Quantum Max Cut on a triangle-free graph with 7 vertices and 9 edges

On 7 qubits, hᵢⱼ = (1 − SWAPᵢⱼ)/2 projects on a singlet. Bound the top eigenvalue λ of Σ hᵢⱼ over the 9 edges 1–2, 1–5, 2–3, 3–4, 3–6, 3–7, 4–5, 5–6, 5–7.

Bounds are rounded outwards (lower ones down, upper ones up). Percentages come from the printed bounds, and the share of λ that the matching achieves is rounded down.

Any state's score bounds λ from below. A maximum cut, {1,2,4,6,7} | {3,5}, misses 1–2, and scores 8/2 as a product state. Singlets on the matching 1–2, 3–7, 5–6 leave 1/4 on the other edges, and score 3 + 6/4 = 4.5.

From above, a star of d edges has Σh ≤ (d+1)/2, so the positive parts of 2⟨h⟩ − 1 form a fractional matching. Its dual, yᵢ + yⱼ ≥ 1 with y = 1 on {2,3,5} (0 elsewhere), gives λ ≤ (9 + 3)/2 = 6.

Squares of Hermitian operators are nonnegative, and expand by h² = h and {hᵢⱼ, hᵢₖ} = (hᵢⱼ + hᵢₖ − hⱼₖ)/2. Images are under the 12 symmetries generated by (6 7), (4 6) and (1 2)(3 5).
  (5 − 4h₁₂ − 2h₁₅)² = 25 − 20h₁₂ − 12h₁₅ − 4h₂₅, weight 1, 2 images
  (7 − 2h₁₅ − 3(h₄₅ + h₅₆ + h₅₇))² = 49 − 15h₁₅ − 21(h₄₅ + h₅₆ + h₅₇) − 3(h₁₄ + h₁₆ + h₁₇) − 4.5(h₄₆ + h₄₇ + h₆₇), weight 2, 2 images
The weighted sum is ≥ 0, with constant 2×25 + 2×2×49 = 246. Dropping non-edges, each coefficient of −h should reach 42:
  1–2: 2×20 = 40, short by 2
  1–5, 2–3: 12 + 2×15 = 42
  3–4, 3–6, 3–7, 4–5, 5–6, 5–7: 2×21 = 42
Since h ≤ 1, λ ≤ (246 + 2)/42 < 5.9048.

Diagonalization certifies 5.57002 ≤ λ ≤ 5.57003. Measured from the lower end, the stars are 7.7% off and these squares 6.0%. At level k of a hierarchy, a semidefinite program finds the best sum of squares of degree-k polynomials in Paulis or swaps:
  Pauli level 1 (7 moments): λ ≤ 8.0430, 44% off
  swap level 1 (26 moments): λ ≤ 5.5775, 0.13% off
  Pauli level 2 (26 moments): λ ≤ 5.57025, 0.0041% off
  swap level 2 (41 moments, 0.2 s): λ ≤ 5.57003, <0.001% off

Uncertified ⟨h⟩ at swap level 1 (in brackets, the top eigenstate), for one edge of each symmetry class: 0.97 (0.98) on 1–2, 0.34 (0.32) on 1–5, 0.66 (0.66) on 3–4.

Total spin 7/2 scores 0. For each lower total spin S, the top eigenvalue, and its bound from swap level 1 with ⟨hS²⟩ = S(S+1)⟨h⟩ imposed:
  S = 5/2, irrep [6,1], dimension 7 − 1 = 6: x/2 ≈ 2.896, where x² − 7x + 7 = 0; bound 2.896
  S = 3/2, irrep [5,2], dimension 21 − 7 = 14: x/2 ≈ 5.016, where x⁴ − 24x³ + 199x² − 660x + 696 = 0; bound 5.024
  S = 1/2, irrep [4,3], dimension 35 − 21 = 14: x/2 ≈ 5.570, where x² − 15x + 43 = 0; bound 5.574
Only S = 1/2 has a bound reaching λ.

By the printed squares alone, the matching achieves 4.5/5.9048 ≥ 76.2% of λ.